A quantum dot of twelve unit cubes in three layers

Layer 1:
· · ·
A · ·
B · ·

Layer 2:
· C ·
D E F
G H ·

Layer 3:
· I ·
· J K
· L ·

Layers are stacked along z, with x to the right and y up the page. Bound the lowest eigenvalue λ of the continuum −∇² in the union of A to L, with ψ = 0 on its surface. Where is the coarse lower bound's slack?

Bounds are rounded outwards (lower ones down, upper ones up). Gaps come from the printed bounds.

Enlarging the dot lowers λ, so the enclosing 3×3×3 box gives λ ≥ π²(1/9 + 1/9 + 1/9) ≥ 3.289. The ball of the same volume 12, with a radius just under 1.4203, lies lower too (Faber–Krahn), so λ ≥ π²/1.4203² ≥ 4.892. Along a wall-to-wall chord of length ℓ, the kinetic energy is at least π²/ℓ² per unit probability. Summed over the axis-parallel chords through a point, 1/ℓ² is 1/9 + 1/9 + 1/4 = 17/36 in E; 1/9 + 1/4 + 1/4 = 11/18 in D, H and J; 1/4 + 1/4 + 1/4 = 3/4 in G; 1/9 + 1/4 + 1 = 49/36 in C, F, I and L; 1/4 + 1/4 + 1 = 3/2 in A, B and K. So λ ≥ 17π²/36 ≥ 4.660.

A plane section, which costs at least its own lowest level (certified separately), can replace two of the chords. Each cube then pays for its section and for the chord normal to it.

normal | sections and their lower bounds | a cheapest cube | λ ≥
x | CEHIJL 3.56; ABDG 4.93; FK 12.33 | E: 3.56 + π²/9 | 4.65
y | ADEFJK 4.66; BGHL 8.58; CI 12.33 | E: 4.66 + π²/9 | 5.75
z | CDEFGH 4.31; IJKL 8.10; AB 12.33 | C: 4.31 + π²/4 | 6.77

The inscribed 1×3×2 box CEHIJL gives λ ≤ 49π²/36 ≤ 13.44. A better trial state mixes the normalized ground states of four boxes, each extended by zero: u₁ on CEHIJL (1×3×2, level 13.44), u₂ on ABDG (1×2×2, level 14.81), u₃ on DEGH (2×2×1, level 14.81) and u₄ on EFJK (2×1×2, level 14.81). Where they overlap, (∫uᵢuⱼ, ∫∇uᵢ·∇uⱼ) is (0.291, 1.77) for u₁u₃; (0.429, 2.60) for u₁u₄; (0.360, 2.67) for u₂u₃; (0.114, 0.283) for u₃u₄. These are rounded to the safe side, and ψ = 10u₁ + 2u₂ + 6u₃ + 7u₄ has ∫ψ² ≥ 302.196 and ∫|∇ψ|² ≤ 3326.342, so λ ≤ 11.01.

Hersch's method gives each shared face its own number p, and adds p∫ψ² over that face to the energy on one side and −p∫ψ² on the other, which changes nothing in total. Each cube then separates into intervals with these Robin coefficients at their ends (∞ at walls), and λ is at least the lowest cube's level. The table gives each interval's two coefficients and its ground state, with rounded constants and coordinates measured within the cube, and adds up the exact levels, each rounded down.

cube | x ends: ground state | y | z | level ≥
A | (∞, ∞): sin(πx) | (0.1, ∞): sin(1.63(1−y)) | (∞, −2.1): sinh(2.03z) | 9.86 + 2.66 − 4.12 = 8.40
B | (∞, ∞): sin(πx) | (∞, −0.1): sin(1.50y) | (∞, −2): sinh(1.92z) | 9.86 + 2.26 − 3.67 = 8.45
C | (∞, ∞): sin(πx) | (−2.2, ∞): sinh(2.14(1−y)) | (∞, 0.3): sin(1.74z) | 9.86 − 4.58 + 3.03 = 8.31
D | (∞, −1): x | (0.3, ∞): sin(1.74(1−y)) | (2.1, ∞): sin(2.31(1−z)) | 3.03 + 5.33 = 8.36
E | (1, 2): cos(1.51x − 0.59) | (0.8, 2.2): cos(1.48y − 0.50) | (∞, 0.8): sin(1.96z) | 2.27 + 2.17 + 3.83 = 8.27
F | (−2, ∞): sinh(1.92(1−x)) | (∞, ∞): sin(πy) | (∞, −0.1): sin(1.50z) | −3.67 + 9.86 + 2.26 = 8.45
G | (∞, −0.5): sin(1.17x) | (∞, −0.3): sin(1.35y) | (2, ∞): sin(2.29(1−z)) | 1.35 + 1.82 + 5.23 = 8.40
H | (0.5, ∞): sin(1.84(1−x)) | (∞, −0.8): sin(0.759y) | (∞, 1.2): sin(2.09z) | 3.37 + 0.57 + 4.37 = 8.31
I | (∞, ∞): sin(πx) | (−1.9, ∞): sinh(1.80(1−y)) | (−0.3, ∞): sin(1.35(1−z)) | 9.86 − 3.24 + 1.82 = 8.44
J | (∞, 2.1): sin(2.31x) | (1.2, 1.9): cos(1.55y − 0.66) | (−0.8, ∞): sin(0.759(1−z)) | 5.33 + 2.39 + 0.57 = 8.29
K | (−2.1, ∞): sinh(2.03(1−x)) | (∞, ∞): sin(πy) | (0.1, ∞): sin(1.63(1−z)) | −4.12 + 9.86 + 2.66 = 8.40
L | (∞, ∞): sin(πx) | (∞, −1.2): sinh(0.790y) | (−1.2, ∞): sinh(0.790(1−z)) | 9.86 − 0.63 − 0.63 = 8.60

Hence λ ≥ 8.27, set by E, which beats the planes' 6.77. Subdividing tightens this. Each row below uses the optimal p on its grid for the lower bound, and Rayleigh–Ritz with piecewise triquadratic functions for the upper one. Graded parts grow as 1:3:5 from both ends.

parts per side | numbers p | functions | lower | upper | gap/upper | time
1 | 16 | 33 | 8.34 | 9.88 | 16% | 10 ms
2 equal | 208 | 483 | 8.79 | 9.72 | 9.6% | 40 ms
4 equal | 1984 | 4935 | 9.18 | 9.63 | 4.7% | 0.5 s
4 graded | 1984 | 4935 | 9.28 | 9.60 | 3.3% | 0.5 s
6 graded | 7056 | 17963 | 9.42 | 9.59 | 1.8% | 3.6 s

With undivided cubes, the best p makes all 12 levels equal, and their Lagrange multipliers act as probabilities. On the best trial state the 12 inequalities have a total slack of 9.59 − 8.34 ≈ 1.3. The shares, uncertified, are:

cube | multiplier | trial probability | slack
E | 34.0% | 37.7% | 42.3%
J | 18.0% | 21.0% | 15.4%
H | 11.5% | 11.0% | 14.3%
D | 9.6% | 6.7% | 12.7%
G | 7.5% | 4.7% | 6.7%
F | 3.4% | 4.2% | 1.7%
L | 4.2% | 4.2% | 2.0%
K | 3.5% | 3.6% | 1.5%
C | 2.8% | 3.2% | 1.3%
I | 2.1% | 2.4% | 0.8%
A | 1.8% | 0.7% | 0.8%
B | 1.6% | 0.6% | 0.5%